Three charges: finding a lower bound with a short, complete proof

Particles 1 and 2 move with masses 1 and 1 and charges −1 and −2, around a fixed particle 3 of charge 4. The distances of 1 and 2 from 3 are a and b, and from each other u. Throughout, ∇² stands for Σ∇ᵢ²/mᵢ and ∇f·∇g for Σ∇ᵢf·∇ᵢg/mᵢ, summed over the moving particles. E is the ground-state energy. In units with ħ = 1, in which the Coulomb energy of unit charges at unit distance is 1,
  H = −∇²/2 + V, with V = −4/a − 8/b + 2/u.
A large variational calculation gives a computed E, which guides the searches but is not used in the proofs. The task is to prove a lower bound without a basis set, and to find an upper bound.

The configurations are |a − b| ≤ u ≤ a + b. The cosines of the triangle's angles at 1, 2 and 3 are c₁ = (a² + u² − b²)/(2au), c₂ = (b² + u² − a²)/(2bu) and c = (a² + b² − u²)/(2ab). The lowest state is unique and has no nodes, so it is a function of a, b and u. With Δ = ∇²,
  |∇a|² = 1, |∇b|² = 1, |∇u|² = 2, ∇a·∇b = 0, ∇a·∇u = c₁, ∇b·∇u = c₂, Δa = 2/a, Δb = 2/b, Δu = 4/u.

The local energy of φ = exp(−S) is
  W = Hφ/φ = V + ΔS/2 − |∇S|²/2.
For any state ψ of this form, integration by parts gives ⟨ψ|H − W|ψ⟩ = ∫|∇ψ − ψ∇φ/φ|²/2 ≥ 0, so E ≥ inf W (Barta's inequality). Here S must be finite inside the region. It may have cusps, but no kink across a surface, which would add a delta function to W. To be checked by hand, the proof must be short, so allow at most 30 terms in the numerator of W minus a constant, as one fraction in a, b and u. Limits are for ε → 0⁺. Proved bounds are rounded outwards.

A beam search adds simple terms to S one at a time, within that limit, with constants sized from the variational calculation. At each step it keeps up to three forms of S, judged by their gap to the computed E and the length of the numerator, and in all it tries about 35. The steps below retrace the winning form, and show in hindsight that all but the last fall short of the final bound. Each new term is compared with others that are picked afterwards, from those that do clearly worse, or from the best few of those that are too long for the search.

Start with S = αa + βb, for which
  W = (α − 4)/a + (β − 8)/b + 2/u − α²/2 − β²/2.
A search over simple configurations finds a few that bound inf W from above.
  At a = 1/ε + ε, b = ε, u = 1/ε (particle 2 at 3, particle 1 far away, in line on the same side of 3), εW tends to C₁ = β − 8, which must not be negative.
  At a = ε, b = 0.2 + ε, u = 0.2 (particle 1 at 3, in line on the same side of 3), εW tends to C₂ = α − 4, which must not be negative.
  At a = 1/ε, b = 1/ε, u = 2/ε (both far away, in line on opposite sides of 3), W tends to W₁ = −α²/2 − β²/2.
So inf W ≤ W₁ + 7C₁ + 4C₂ = −α²/2 − β²/2 + 4α + 7β − 72 = −79/2 − (α − 4)²/2 − (β − 7)²/2. Whatever the coefficients, that is at most −39.5.

Some candidates for a term γf, with all the coefficients optimized (computed):
  f | terms in the numerator | best γ | inf W
  ab/(a + b) | 16 | 0.54 | −38.1
  (a − b)²/(0.5 + a + b) | 40 | no gain (meaning under about 1% of what is left to gain)
  b²/(a + u) | 38 | −0.43 | −38.8
  u² | 11 | no gain
The winning form has f = ab/(a + b), for which Δf = 2(a⁴ + b⁴)/(ab(a + b)³), so that S = αa + βb + γab/(a + b).
The optimum has α ≈ 3.46, β ≈ 7.46 and γ ≈ 0.543. To leave room to round the coefficients, aim for E ≥ −38.5.

Round the coefficients to fractions one at a time, optimizing the rest again. Repeat with larger denominators, and keep the shortest proof found. With S = 7a/2 + 15b/2 + ab/(2(a + b)),
  ∂S/∂a = 7/2 + b/(2(a + b)) − ab/(2(a + b)²) = (7a² + 14ab + 8b²)/(2(a + b)²)
  ∂S/∂b = 15/2 + a/(2(a + b)) − ab/(2(a + b)²) = (16a² + 30ab + 15b²)/(2(a + b)²)
  ∂S/∂u = 0
  ΔS = 7/a + 15/b + a/(b(a + b)) + b/(a(a + b)) − 2a/(a + b)² − 2b/(a + b)² + 2ab/(a + b)³
Multiply W + 38.5 by D = 8abu(a + b)⁴, which is positive, one part at a time:
  D(V + 38.5) = 16a⁵b − 64a⁵u + 64a⁴b² − 288a⁴bu + 96a³b³ − 512a³b²u + 64a²b⁴ − 448a²b³u + 16ab⁵ − 192ab⁴u − 32b⁵u + 308a⁵bu + 1232a⁴b²u + 1848a³b³u + 1232a²b⁴u + 308ab⁵u
  DΔS/2 = 64a⁵u + 272a⁴bu + 472a³b²u + 408a²b³u + 176ab⁴u + 32b⁵u
  D|∇S|²/2 = abu(7a² + 14ab + 8b²)² + abu(16a² + 30ab + 15b²)²
    = 305a⁵bu + 1156a⁴b²u + 1688a³b³u + 1124a²b⁴u + 289ab⁵u
  N = D(W + 38.5) = 16a⁵b + 64a⁴b² − 16a⁴bu + 96a³b³ − 40a³b²u + 64a²b⁴ − 40a²b³u + 16ab⁵ − 16ab⁴u + 3a⁵bu + 76a⁴b²u + 160a³b³u + 108a²b⁴u + 19ab⁵u
Take out factors that can't be negative in any configuration:
  N = 8ab(2a³ + 5a²b + 5ab² + 2b³)(a + b − u) + 8a⁴b² + 16a³b³ + 8a²b⁴ + 3a⁵bu + 76a⁴b²u + 160a³b³u + 108a²b⁴u + 19ab⁵u
In the final forms, every term is a product of squares and of factors that are nonnegative in the allowed ranges, so W ≥ −38.5 everywhere, and E ≥ −38.5.

For an upper bound, try ψ = P exp(−S), with S = αa + βb + γu and P a polynomial. With the parameters optimized (computed), a constant polynomial gives −34.43. Add up to three more terms, one at a time, for as long as each closes at least 5% of the gap to the computed E and leaves the working short.
For the first of them, eight candidates are tried. The best, and a few of those that do clearly worse, would give:
  u²: −34.43
  ab: −34.43
  a: −34.43
  (a − b)²: −34.45
  au: −34.43
Keep (a − b)².
The other seven are tried for the next term, and are listed in the same way:
  bu: −34.45
  u: −34.46
  a: −34.45
Keep u.
The other six are tried for the next term, and are listed in the same way:
  b: −34.47
  a: −34.46
  u²: −34.46
  au: −34.46
Keep b.

Take S = 25a/8 + 76b/11 + u/5 and P = 9 + 7(a − b)² + 5u − 8b. By the variational principle E ≤ ⟨WP² + |∇P|²/2⟩/⟨P²⟩, where ⟨X⟩ is the mean of X with weight exp(−2S). Here
  W = V + ΔS/2 − |∇S|²/2 = −7/(8a) − 12/(11b) + 12/(5u) − 11147713/387200 − 5c₁/8 − 76c₂/55
  P² = 81 − 144b + 90u + 126a² − 252ab + 190b² − 80bu + 25u² − 112a²b + 70a²u + 224ab² − 140abu − 112b³ + 70b²u + 49a⁴ − 196a³b + 294a²b² − 196ab³ + 49b⁴
  |∇P|²/2 = (57 − 40c₂) + 14a(8 + 5c₁ − 5c₂) − 14b(8 + 5c₁ − 5c₂) + 196a² − 392ab + 196b²
Put a = q + v, b = q + w and u = v + w. The volume element is proportional to (q + v)(q + w)(v + w), with q from 0 to ∞, v from 0 to ∞ and w from 0 to ∞. Every integrand is then a polynomial times an exponential, and ∫qⁿ exp(−kq) = n!/kⁿ⁺¹.
With the exact means, ⟨P²⟩ ≈ 125.70 and ⟨WP² + |∇P|²/2⟩ ≈ −4332.6, which proves E ≤ −34.46.

Together, −38.5 ≤ E ≤ −34.46, a window of 4.04. The continuum starts at −32, so the state is bound.